20 spin-polarized electrons on Haldane's sphere at 2l = 26 with softened Coulomb repulsion

N = 20 spin-polarized electrons share the 27 orbitals of one Landau level on a sphere, a finite shell with l = 13. That is one flux quantum above the value 2l = (5/4) N of the conjugate Laughlin ν = 4/5 state. With n_m the number of pairs of angular momentum 2l − m (m odd), and Haldane's pseudopotentials V_m as coefficients,
H = 0.4014 n₁ + 0.2808 n₃ + 0.2302 n₅ + 0.2018 n₇ + 0.1834 n₉ + 0.1707 n₁₁ + 0.1614 n₁₃ + 0.1546 n₁₅ + 0.1494 n₁₇ + 0.1456 n₁₉ + 0.1429 n₂₁ + 0.1411 n₂₃ + 0.1401 n₂₅.
These are the rounded values for 1/√(r² + 1) (in units of e²/εℓ) in the n = 0 Landau level, with r the chord in magnetic lengths ℓ and radius √13. There is no neutralizing background. Bound the ground-state energy E.

Bounds are rounded outwards (lower ones down, upper ones up), and the certificate's constant down. Gaps come from the printed numbers.

The 13 numbers n_m ≥ 0 sum to 190. Spread evenly over the pair states they give 42.799, the mean energy of all 888,030 states. The occupations 011111111110000011111111110 of the L_z orbitals give E ≤ 42.326. An unrestricted determinant (0.3 s) gives E ≤ 42.213. The best vector in 19,138 occupation states (9 s) gives E ≤ 42.140. Gaps to the best upper bound are given as shares of the 0.659 gained below that mean.

Minimizing ⟨H⟩ over mean n_m, under conditions that every state obeys, bounds E from below. The rank-k density multipole has the square G_k = 20 + 2 Σ R_k(m) n_m ≥ 0, where the 6j symbol in R_k(m) = 27(−1)^m{13 13 26−m; 13 13 k} makes it a polynomial in x = (26 − m)(27 − m)/364 − 1: R₁ = x, R₂ = (1092 x² + 3 x − 364)/725. The seven holes form h_m = n_m − (13/27) w_m ≥ 0 pairs in a channel of w_m states, so n₁ ≥ 221/9, n₃ ≥ 611/27, n₅ ≥ 559/27 and so on.
With G₁ alone, the minimum 36.681 has n₇ ≈ 99.73 and n₉ ≈ 90.27, where R₁ ≈ 0.044, −0.159 and G₁ = 0. Dually, with rounded multipliers, every V_m ≥ 0.1978 + 0.0905 R₁, and Σ R_k n_m ≥ −10, so E ≥ 190·0.1978 − 10·0.0905 ≥ 36.677.
With G₁ and G₂ alone, the minimum 39.303 has n₅ ≈ 136.68, n₇ ≈ 6.00 and n₂₅ ≈ 47.32, where R₂ ≈ −0.392, −0.499, 0.984 and G₁ = G₂ = 0. Dually, again with rounded multipliers, every V_m ≥ 0.2144 + 0.1094 R₁ + 0.0350 R₂, so E ≥ 190·0.2144 − 10·0.1444 ≥ 39.292.
With G₁, …, G₃ alone, the minimum 40.907 has n₃ ≈ 78.61, n₅ ≈ 19.64, n₁₃ ≈ 18.83 and n₁₅ ≈ 72.91, where R₃ ≈ −0.433, −0.364, 0.441, 0.314 and G₁ = G₂ = G₃ = 0.
With G₁, …, G₄ alone, the minimum 41.568 has n₁ ≈ 10.33, n₃ ≈ 68.03, n₁₁ ≈ 77.93, n₁₃ ≈ 13.78 and n₂₅ ≈ 19.93, where R₄ ≈ −0.256, −0.338, 0.010, −0.285, 0.945 and G₁ = G₂ = G₃ = G₄ = 0.
Each row gives the bound, and the multipole that its minimum violates most, both from unrounded n_m.
conditions | E ≥ | gap | worst multipole | time
G_k, k ≤ 1 | 36.681 | 828% | G₂ = −163 | <1 ms
G_k, k ≤ 2 | 39.303 | 431% | G₃ = −172 | <1 ms
G_k, k ≤ 3 | 40.907 | 187% | G₄ = −102 | 1 ms
G_k, k ≤ 4 | 41.568 | 87% | G₅ = −80 | 2 ms
G_k, k ≤ 5 | 41.790 | 53% | G₉ = −45 | 2 ms
G_k, k ≤ 6 | 41.811 | 50% | G₉ = −60 | 3 ms
G_k, k ≤ 8 | 41.811 | 50% | G₉ = −60 | 3 ms
G_k, k ≤ 10 | 41.819 | 49% | G₁₁ = −45 | 4 ms
G_k, k ≤ 12 | 41.847 | 44% | G₁₃ = −17 | 6 ms
G_k, k ≤ 16 | 41.868 | 41% | G₂₀ = −4.9 | 8 ms
G_k, k ≤ 20 | 41.869 | 41% | all ≥ 0 | 20 ms
all G_k, holes | 42.092 | 7.3% | all ≥ 0 | 30 ms
Onsager's choice, subtracting the potential's own multipole expansion, gives 41.652 (gap 74%).

A rounded certificate for the full linear program subtracts
0.05837 G₁ + 0.02307 G₂ + 0.00529 G₃ + 0.00024 G₆ + 0.00008 G₁₇ + 0.06882 h₁ + 0.00882 h₃ + 0.00049 h₉ + 0.0005 h₁₁ + 0.00021 h₁₃ + 0.00014 h₂₁ + 0.00003 h₂₃
from H, leaving the constant 0.167799 and pair energies ≥ 0.220650. So E ≥ 190·0.220650 + 0.167799 ≥ 42.091. The best trial state's excess of 0.049 over that sits, by unrounded values, in G₃ (30%), G₂ (30%), h₃ (25%), G₁ (4%) and G₆ (3%), with the other 8% in smaller terms. The unrounded certificate, which isn't printed, proves the stronger 42.092.

For cubic O, O†O + OO† has no three-body part, so it constrains the n_m too. Its positivity for O = a†a†a† (T1: 35 blocks up to 5×5, 50 ms) leaves the bound as it is. Adding O = a†a†a (T2: 39 blocks up to 13×13, 0.2 s) gives 42.116 (gap 3.6%). In all, 42.116 ≤ E ≤ 42.140, with the lower bound from the run with T2, whose own certificate isn't printed.

The mean n_m for m ≤ 19 at each optimum, and the structure factor from all the unrounded n_m (uncertified):
m | x | spread evenly | linear program | + T1, T2 | best trial
1 | 0.79 | 27.61 | 24.56 | 24.56 | 24.56
3 | 0.52 | 25.44 | 22.63 | 23.01 | 23.98
5 | 0.27 | 23.28 | 25.68 | 27.76 | 26.30
7 | 0.04 | 21.11 | 28.31 | 22.53 | 22.49
9 | −0.16 | 18.95 | 16.85 | 18.86 | 19.01
11 | −0.34 | 16.78 | 14.93 | 16.15 | 16.37
13 | −0.50 | 14.62 | 13.00 | 13.94 | 14.25
15 | −0.64 | 12.45 | 11.21 | 12.22 | 12.42
17 | −0.75 | 10.28 | 12.41 | 10.58 | 10.53
19 | −0.85 | 8.12 | 9.61 | 8.57 | 8.40
G_k/20 for k = 1, …, 12, linear program: 0, 0, 0, 0.68, 0.78, 0, 0.12, 0.51, 0.39, 0.52, 0.10, 0.40.
+ T1, T2: 0.00, 0.02, 0.08, 0.56, 0.61, 0.29, 0.21, 0.24, 0.38, 0.47, 0.45, 0.36.
Best trial: 0.002, 0.03, 0.14, 0.50, 0.54, 0.33, 0.27, 0.30, 0.36, 0.40, 0.38, 0.33.

Adding ⟨H⟩ ≤ 42.14 and extremizing each quantity proves that every ground state has 24.55 ≤ ⟨n₁⟩ ≤ 24.94, 22.62 ≤ ⟨n₃⟩ ≤ 25.09, 3.19 ≤ ⟨G₅⟩ ≤ 17.85 and G₁ ≤ 0.372. As L(L + 1) = 182 G₁, its angular momentum is L ≤ 7, out of a possible 70.